Delsarte–Yudin and Cohn–Woo three-point bounds for 58 particles on the sphere S⁴ with the Yukawa repulsion exp(−2.5r)/r

N = 58 classical particles lie on the unit sphere in ℝ⁵, and r is the chord between two. The energy E sums exp(−2.5r)/r over all 1653 pairs, and E₀ is its minimum.

Bounds are rounded outwards (lower ones down, upper ones up). The percentages that pairs and triples leave or close come from the printed bounds, and shares of the slack are rounded so that they add up.

Write exp(−2.5r)/r as f(t), with t = x·y = 1 − r²/2. The zonal polynomials of S⁴ are P₁ = t, P₂ = (5t² − 1)/4, P₃ = (7t³ − 3t)/4, P₄ = (21t⁴ − 14t² + 1)/8, P₅ = (33t⁵ − 30t³ + 5t)/8, P₆ = (429t⁶ − 495t⁴ + 135t² − 5)/64, P₇ = (715t⁷ − 1001t⁵ + 385t³ − 35t)/64, … By the addition theorem, each structure factor S_k = 1 + (1/29) Σ_pairs P_k(t) is a sum of squares. For h = Σ c_k P_k,
E = 1682 c₀ − 29 h(1) + Σ_pairs (f − h) + 29 Σ_(k≥1) c_k S_k,
so E₀ ≥ 1682 c₀ − 29 h(1) if h ≤ f and c₁, c₂, … ≥ 0.

Where should h touch f? The uniform moments are ⟨t^j⟩ = 0, 1/5, 0, 3/35, 0, 1/21, 0, … If S₁ to S_m vanished, a particle's 57 partners would have Σ t^j = 58⟨t^j⟩ − 1 = −1, 53/5, −1, 139/35, −1, 37/21, −1, … up to j = m. Rule m, the Gauss or Radau quadrature for these sums, puts w partners at each root t of a polynomial. As f's derivatives are nonnegative, its Hermite interpolant there is an h ≤ f. Each has c_k ≥ 0, and proves E₀ ≥ 29 Σ w f. The last column is the rule's own 1 + Σ w P_(m+1)(t), which no real configuration can make negative. All entries are calculated from the unrounded t and w.
m | polynomial | t (w) | f(t) | lower bound | S_(m+1)
1 | 57t + 1 | −0.018 (57) | 0.01981 | 32.7 | −13
2 | (t + 1)(35t − 6) | −1 (9.2), 6/35 (47.8) | 0.003369, 0.03109 | 44.0 | −14
3 | 65t² + 5t − 12 | −0.470 (27.12), 0.393 (29.88) | 0.008022, 0.05774 | 56.34 | −5.1
4 | (t + 1)(42t² − 7t − 6) | −1 (2.56), −0.304 (31.06), 0.470 (23.38) | 0.003369, 0.01093, 0.07414 | 60.36 | −4.6
5 | 133t³ + 35t² − 47t − 5 | −0.694 (10.93), −0.102 (28.31), 0.533 (17.77) | 0.005450, 0.01648, 0.09227 | 62.788 | −0.89
6 | (t + 1)(147t³ + 21t² − 49t − 3) | −1 (0.58), −0.624 (12.74), −0.060 (26.8), 0.542 (16.88) | 0.003369, 0.006126, 0.01802, 0.09542 | 63.046 | 2.0
At m = 7, 42t⁴ + 105t³ + 7t² − 35t − 3 has a root outside (−1, 1). Rule 6 has S₈ = 4.6, S₉ = −1.2, S₁₀ = −0.23, S₁₁ = 1.1, S₁₂ = 1.7. Imposing S_k ≥ 0 up to k = 22 gives 63.110.

For an explicit h of degree 6, round the nodes to −1, −0.6, −0.6, −0.05, −0.05, 0.55, 0.55 (doubled where h is tangent). Calculated unrounded and shown to 7 decimals, f's divided differences are
order 0: 0.003369, 0.0063856, 0.0063856, 0.0184293, 0.0184293, 0.0983692, 0.0983692
order 1: 0.0075415, 0.0109196, 0.0218977, 0.0405694, 0.1332331, 0.3685245
order 2: 0.0084452, 0.0199601, 0.0339487, 0.1544394, 0.3921525
order 3: 0.0121209, 0.0254338, 0.1047745, 0.3961885
order 4: 0.0140136, 0.0689919, 0.2534034
order 5: 0.0354699, 0.1603578
order 6: 0.0805728
h = 0.003369 + 0.0075415(t + 1) + 0.0084452(t + 1)(t + 0.6) + 0.0121209(t + 1)(t + 0.6)² + 0.0140136(t + 1)(t + 0.6)²(t + 0.05) + 0.0354699(t + 1)(t + 0.6)²(t + 0.05)² + 0.0805728(t + 1)(t + 0.6)²(t + 0.05)²(t − 0.55)
= 0.0205855 + 0.04582t + 0.057116t² + 0.0699037t³ + 0.1372908t⁴ + 0.1764724t⁵ + 0.0805728t⁶
= 0.0476132 + 0.117796 P₁ + 0.1482138 P₂ + 0.1316189 P₃ + 0.0877179 P₄ + 0.0427812 P₅ + 0.0120202 P₆.
Here f − h = (t + 1)(t + 0.6)²(t + 0.05)²(t − 0.55)² f⁽⁷⁾(ξ)/5040 ≥ 0, h(1) = 0.5877612 and E₀ ≥ 63.04.

Could real particles follow rule 6? Call its shells A, B, C, D. The polynomials ℓ_a = Σ ℓ_ak P_k that are 1 on shell a and 0 on the others are −0.015 − 0.175 P₁ − 0.21 P₂ − 1.05 P₃, 0.2874 − 0.3466 P₁ + 1.6787 P₂ + 2.3126 P₃, 0.3816 − 0.5414 P₁ − 2.7134 P₂ − 1.7904 P₃, 0.346 + 1.063 P₁ + 1.2447 P₂ + 0.5277 P₃. Sums of their products would be uniform averages, so a pair in shell c, at t, would carry 58 Σ ℓ_ak ℓ_bk P_k(t)/n_k − ℓ_a(1)δ_bc − ℓ_b(1)δ_ac triangles with the other sides a and b, where n_k = 1, 5, 14, 30 counts harmonics. The table uses the unrounded t and ℓ, and takes each triangle on one of its sides.
ab on c | Gram determinant | count
AA on A | −4 | 0.609
AB on A | −2.639 | −1.652
AC on A | −1.124 | 1.959
AD on A | −0.21 | −1.336
BB on A | −1.559 | 4.732
BC on A | −0.469 | −6.681
BD on A | −0.007 | 16.337
CC on A | −0.015 | 29.353
CD on A | −0.232 | 2.168
DD on A | −1.174 | −0.284
BB on B | −0.656 | −0.736
BC on B | 0.17 | 4.849
BD on B | 0.349 | 7.408
CC on B | 0.598 | 13.825
CD on B | 0.354 | 8.428
DD on B | −0.344 | 0.305
CC on C | 0.989 | 10.361
CD on C | 0.703 | 8.232
DD on C | 0.374 | 4.6
DD on D | 0.437 | 8.363
The count is negative for AB on A, AD on A, BC on A, DD on A and BB on B. The count is positive, although a negative determinant forbids the triangle, for AA on A, AC on A, BB on A, BD on A, CC on A, CD on A and DD on B.

For three distinct particles x, y, z let u = x·y, v = x·z, p = y·z − uv and q = (1 − u²)(1 − v²). The zonal polynomials of the azimuths about x become Q₀ = 1, Q₁ = p, Q₂ = (4p² − q)/3, Q₃ = 2p³ − pq, Q₄ = (16p⁴ − 12p²q + q²)/5, Q₅ = (16p⁵ − 16p³q + 3pq²)/3, … Averaged over triples, M_k[i, j] = 56⟨u^i v^j Q_k⟩ + ⟨u^(i+j) (1 − u²)^k⟩ is positive semidefinite, by the same addition theorem, and the Gram determinant requires q ≥ p². A semidefinite program adds this up to total degree D, and interval arithmetic verifies its bound.
D | moments | nearest shells t (w) with w > 0.06, uncertified | lower bound | seconds
12 | 101 | …, −0.66 (7.2), −0.36 (8.1), −0.02 (22.9), 0.54 (15.2), 0.56 (1.3) | 63.113 | 1.1
14 | 146 | …, −0.36 (8), −0.03 (21.7), 0.14 (1.4), 0.55 (16.2), 0.62 (0.1) | 63.136 | 3.8
16 | 203 | …, −0.2 (9.4), 0.02 (17.2), 0.33 (0.6), 0.55 (15.8), 0.64 (0.1) | 63.174 | 11

The best of 1000 numerical descents has, numerically, 20 kinds of site, with t from −0.999 to 0.642. Its verified energy gives 63.174 ≤ E₀ ≤ 63.476. Random positions average 96.29, so the correlation energy (the amount that the upper bound saves) is 32.81. Pairs alone leave 1.1% of the correlation energy. Triples close 0.8% of that at D = 12, 7.1% at D = 14 and 17.5% at D = 16, leaving 0.92%.

At D = 16 the gain over pairs (uncertified) falls to 35% without M₁, 57% without M₂, 48% without M₃, 88% without M₄ and 89% without M₅. It stays above 95% without any one of q ≥ p² and M₀. These tests don't cover the other constraints. S₁ to S₁₀ are 0, 0.00022, 0, 0.00045, 0, 0.016, 2.7, 2.6, 0.41, 0 in the relaxed optimum (where 0 means under 10⁻⁴) and 1.4×10⁻⁶, 0.00029, 0.0031, 0.0068, 0.032, 0.18, 2.7, 2.1, 0.33, 0.58 in the trial. On the trial, the certificate's slack comes from penalized triangles (36%), M₄ (14%), M₃ (13%), M₂ (13%), M₅ (12%) and smaller terms (12%). No pair's slack can exceed the gap, so interval bounds on it show that a ground state has every r ≥ 0.33.